A spin-6 Bose gas with collision energies 4, 0, 7, 5, 2, 2, 7: bounds for all particle numbers

N bosons of spin f = 6 share one spatial mode, so each has 13 states. With n_F the number of pairs of total spin F = 0, 2, 4, 6, 8, 10, 12,
H = 4 n₀ + 7 n₄ + 5 n₆ + 2 n₈ + 2 n₁₀ + 7 n₁₂.
Bound the ground-state energy E_N for every N, and the energy per pair e = lim 2E_N/N².

Bounds are rounded outwards (lower ones down, upper ones up), and the certificate's constant and x_F terms down. Gaps and percentages come from the printed numbers, and pair fractions are rounded to sum to 1.

The energy per pair is linear in the fractions x_F of pairs with each F, and any condensate bounds it from above. In one Zeeman state the x_F are squared Clebsch–Gordan coefficients, and the energies are about 7 for |6⟩, 4.609 for |5⟩, 4.050 for |4⟩, 4.578 for |3⟩, 5.099 for |2⟩, 4.236 for |1⟩ and 4.393 for |0⟩. The lowest has x = (0, 0, 0, 0, 45/133, 110/437, 66/161). Among all superpositions of two Zeeman states, the following have the two lowest interior minima. The state √p |4⟩ + √(1 − p) |−3⟩ has at most (652/161) p² + 4.5782 (1 − p)² + 4.6536 p(1 − p), which is at most 3.303 at p = 0.566. The state √p |5⟩ + √(1 − p) |−4⟩ has at most (106/23) p² + (652/161) (1 − p)² + 4.8659 p(1 − p), which is at most 3.361 at p = 0.426. Varying all 13 amplitudes gives e ≤ 3.026, with x ≈ (0.00063, 0.15538, 0.00001, 0.10500, 0.31602, 0.21906, 0.20390).

For k = 1, …, 12, the rank-k multipole's square, N + 2 Σ R_k(F) n_F with the 6j symbol R_k(F) = 13{6 6 F; 6 6 k}, isn't negative. So G_k = Σ R_k(F) x_F ≥ −1/(N − 1), which tends to 0. Minimizing over the x_F under such conditions bounds e from below. Start from e ≥ 0 at x₂ = 1, and each time impose the violated one that gains most. Only the closest runners-up are named, and bounds come from the unrounded minima.
1. G₃ = (−308 x₀ − 184 x₂ + 19 x₄ + 140 x₆ + 58 x₈ − 132 x₁₀ + 121 x₁₂)/308 is −46/77 there. Imposing G₃ ≥ 0 gives e ≥ 1.520, at x₂ = 29/121 and x₈ = 92/121. In its place, G₁ (which was −0.93) would give 1.500, G₈ (which was −0.48) would give 1.123 and G₁₀ (which was −0.36) would give 1.052.
2. G₆ = (14212 x₀ − 1938 x₂ − 3800 x₄ + 5253 x₆ − 4710 x₈ + 5797 x₁₀ + 484 x₁₂)/14212 is −0.285 there. Imposing G₆ ≥ 0 gives e ≥ 2.310, at x₆ ≈ 0.104, x₈ ≈ 0.546 and x₁₀ ≈ 0.350. In its place, G₅ (which was −0.16) would give 2.207, G₂ (which was −0.18) would give 2.047 and G₁ (which was −0.33) would give 2.020.
3. G₂ = (770 x₀ + 609 x₂ + 280 x₄ − 105 x₆ − 370 x₈ − 275 x₁₀ + 484 x₁₂)/770 is −0.402 there. Imposing G₂ ≥ 0 gives e ≥ 2.366, at x₂ ≈ 0.286, x₆ ≈ 0.313, x₈ ≈ 0.325 and x₁₀ ≈ 0.076. In its place, G₁ (which was −0.022) would give 2.366.
4. G₅ = (−5236 x₀ − 578 x₂ + 2320 x₄ − 903 x₆ − 930 x₈ + 1749 x₁₀ + 484 x₁₂)/5236 is −0.118 there. Imposing G₅ ≥ 0 gives e ≥ 2.995, at x₂ ≈ 0.153, x₆ ≈ 0.094, x₈ ≈ 0.331, x₁₀ ≈ 0.218 and x₁₂ ≈ 0.204. In its place, G₁ (which was −0.44) would give 2.986.
All 12 now hold. As Σ x_F = 1,
4 x₀ + 7 x₄ + 5 x₆ + 2 x₈ + 2 x₁₀ + 7 x₁₂ ≥ 2.9955 + 6.073 G₃ + 1.084 G₆ + 1.731 G₂ + 5.338 G₅ + 9.6005 x₀ + 0.925 x₄,
so for every N, 2.9955 N(N − 1) − 14.226 N ≤ 2E_N ≤ 3.026 N(N − 1). This certificate is rounded.

Unrounded, the best condensate has, for k ≤ 8, G₁ ≈ 0, G₂ ≈ 0.0073, G₃ ≈ 0, G₄ ≈ 0.18, G₅ ≈ 0, G₆ ≈ 0.0098, G₇ ≈ 0.13, G₈ ≈ 0.037. With its energy rounded up to 3.026, the excess of 0.0305 over 2.9955 comes from the certificate's terms (multiplier times value in the unrounded state), led by 1.731·0.00728 for G₂ (41%), 1.084·0.00981 for G₆ (35%) and 9.6005·0.000632 for x₀ (20%). The other 4% is rounding.

Any q of the bosons have at least the q-particle ground energy, so that energy per pair also bounds e. It can be taken for the plain H, or after subtracting the best multiples of the G_k.
q | levels | e ≥, plain | e ≥, with G_k | gap | time
2 | 7 | 0.000 | 2.995 | 2.6% | 1 ms
3 | 25 | 1.640 | 2.995 | 2.6% | 0.1 s
4 | 86 | 1.640 | 2.995 | 2.6% | 0.3 s
6 | 676 | 2.217 | 2.995 | 2.6% | 3 s
Gaps are shares of 383/91 − 3.026, the gain over the mean pair energy. So 2.995 ≤ e ≤ 3.026. With the energy capped at that upper bound, the linear program proves that the optimal condensate has x₀ ≤ 0.004 and a spin per boson, √(42 G₁), of at most 1.09.

At finite N, the bounds on E_N are:
N | ≥ (same certificate) | ≥ (linear program at this N) | ≤ (diagonalization) | ≤ (condensate)
4 | −10.5 | 6.9 | 9.9 | 18.2
5 | −5.7 | 13.7 | 21.7 | 30.3
6 | 2.2 | 22.4 | 33.3 | 45.4
8 | 26.9 | 49.2 | 69.6 | 84.8
9 | 43.8 | 67.6 | 93.0 | 109.0